The critical coupling of a finite-range well on the half-line

(a) A particle on the half-line x > 0, with ψ(0) = 0, has H = p² − λv, with ħ = 1, v = 4 − x for 0 < x < 1 and v = 0 beyond. Enclose the coupling λ₁ above which it has a negative level.
(b) As in (a), with v = 4 − x² in place of 4 − x.
(c) As in (a), with v = 4 − x³ in place of 4 − x.

Bounds are rounded outwards (lower ones down, upper ones up), and β is rounded up. Gaps and percentages come from the rounded numbers as printed.

(a) Writing ψ = xf(x) makes f a radial function in 3 dimensions, with ∇²f = f″ + 2f′/x and weight x². At zero energy f ∝ 1/x outside, so f′(1) = −f(1). Let G invert f ↦ −∇²f; here Gxⁿ = (n + 3 − xⁿ⁺²)/((n + 2)(n + 3)). Then 1/λ₁ is the top eigenvalue of the positive Birman–Schwinger operator K = Gv. The trace of K is (Gv)(0) = 2 − 1/3 = 5/3, so λ₁ ≥ 3/5 = 0.6.

For f > 0 and g = Kf, −∇²g = vf, so Barta's inequality and the Rayleigh quotient of g give inf f/g ≤ λ₁ ≤ ∫vfg/∫vg². Integrals use ∫xⁿ = 1/(n + 3) with the weight.

With f = 1, vf = 4 − x and g = (1/12)h, where h = 20 − 8x² + x³.
  (20 − 8x² + x³)(f/g − 3/5) = 24x²/5 − 3x³/5 = x²(24/5 − 3x/5) ≥ 0
  ∫vfh = 80/3 − 5 − 32/5 + 2 − 1/7 = 1798/105
  ∫vh² = 1600/3 − 100 − 256 + 80 + 216/7 − 16 + 20/9 − 1/10 = 172817/630
So λ₁ ≥ 3/5 = 0.6 and λ₁ ≤ 12·(1798/105)/(172817/630) < 0.7491.

By the trace, K's other eigenvalues are at most 5/3 − 172817/129456 ≤ 0.34 = β. This f has ∫vf² = 4/3 − 1/4 = 13/12, and Temple's inequality for K gives λ₁ ≥ (∫vfg − β∫vf²)/(∫vg² − β∫vfg) = (899/630 − 0.34·(13/12))/(172817/90720 − 0.34·(899/630)) > 0.7456.

So 0.7456 ≤ λ₁ ≤ 0.7491, a gap of 0.47% of λ₁ itself. Numerically (uncertified) λ₁ ≈ 0.74794. On the same scale the lower bounds 0.6000, 0.6000 and 0.7456 miss it by 20%, 20% and 0.31%, and the upper by 0.16%.

(b) The trace of K is (Gv)(0) = 2 − 1/4 = 7/4, so λ₁ ≥ 4/7 > 0.5714.

With f = 1, vf = 4 − x² and g = (1/60)h, where h = 105 − 40x² + 3x⁴.
  (105 − 40x² + 3x⁴)(f/g − 4/7) = 160x²/7 − 12x⁴/7 = x²(160/7 − 12x²/7) ≥ 0
  ∫vfh = 140 − 53 + 52/7 − 1/3 = 1976/21
  ∫vh² = 14700 − 8925 + 17320/7 − 3190/9 + 276/11 − 9/13 = 71344432/9009
So λ₁ ≥ 4/7 > 0.5714 and λ₁ ≤ 60·(1976/21)/(71344432/9009) < 0.7130.

By the trace, K's other eigenvalues are at most 7/4 − 4459027/3178890 ≤ 0.35 = β. This f has ∫vf² = 4/3 − 1/5 = 17/15, and Temple's inequality for K gives λ₁ ≥ (∫vfg − β∫vf²)/(∫vg² − β∫vfg) = (494/315 − 0.35·(17/15))/(4459027/2027025 − 0.35·(494/315)) > 0.7096.

So 0.7096 ≤ λ₁ ≤ 0.7130, a gap of 0.48% of λ₁ itself. Numerically (uncertified) λ₁ ≈ 0.71180. On the same scale the lower bounds 0.5714, 0.5714 and 0.7096 miss it by 20%, 20% and 0.31%, and the upper by 0.17%.

(c) The trace of K is (Gv)(0) = 2 − 1/5 = 9/5, so λ₁ ≥ 5/9 > 0.5555.

With f = 1, vf = 4 − x³ and g = (1/30)h, where h = 54 − 20x² + x⁵.
  (54 − 20x² + x⁵)(f/g − 5/9) = 100x²/9 − 5x⁵/9 = x²(1 − x)(5/9 + 5x/9 + 5x²/9) + 95x²/9 ≥ 0
  ∫vfh = 72 − 16 − 9 + 3 − 1/11 = 549/11
  ∫vh² = 3888 − 1728 − 486 + 1600/7 + 324 − 56 − 108/11 + 44/13 − 1/16 = 34659831/16016
So λ₁ ≥ 5/9 > 0.5555 and λ₁ ≤ 30·(549/11)/(34659831/16016) < 0.6919.

By the trace, K's other eigenvalues are at most 9/5 − 11553277/7993440 ≤ 0.36 = β. This f has ∫vf² = 4/3 − 1/6 = 7/6, and Temple's inequality for K gives λ₁ ≥ (∫vfg − β∫vf²)/(∫vg² − β∫vfg) = (183/110 − 0.36·(7/6))/(11553277/4804800 − 0.36·(183/110)) > 0.6887.

So 0.6887 ≤ λ₁ ≤ 0.6919, a gap of 0.46% of λ₁ itself. Numerically (uncertified) λ₁ ≈ 0.69082. On the same scale the lower bounds 0.5555, 0.5555 and 0.6887 miss it by 20%, 20% and 0.31%, and the upper by 0.16%.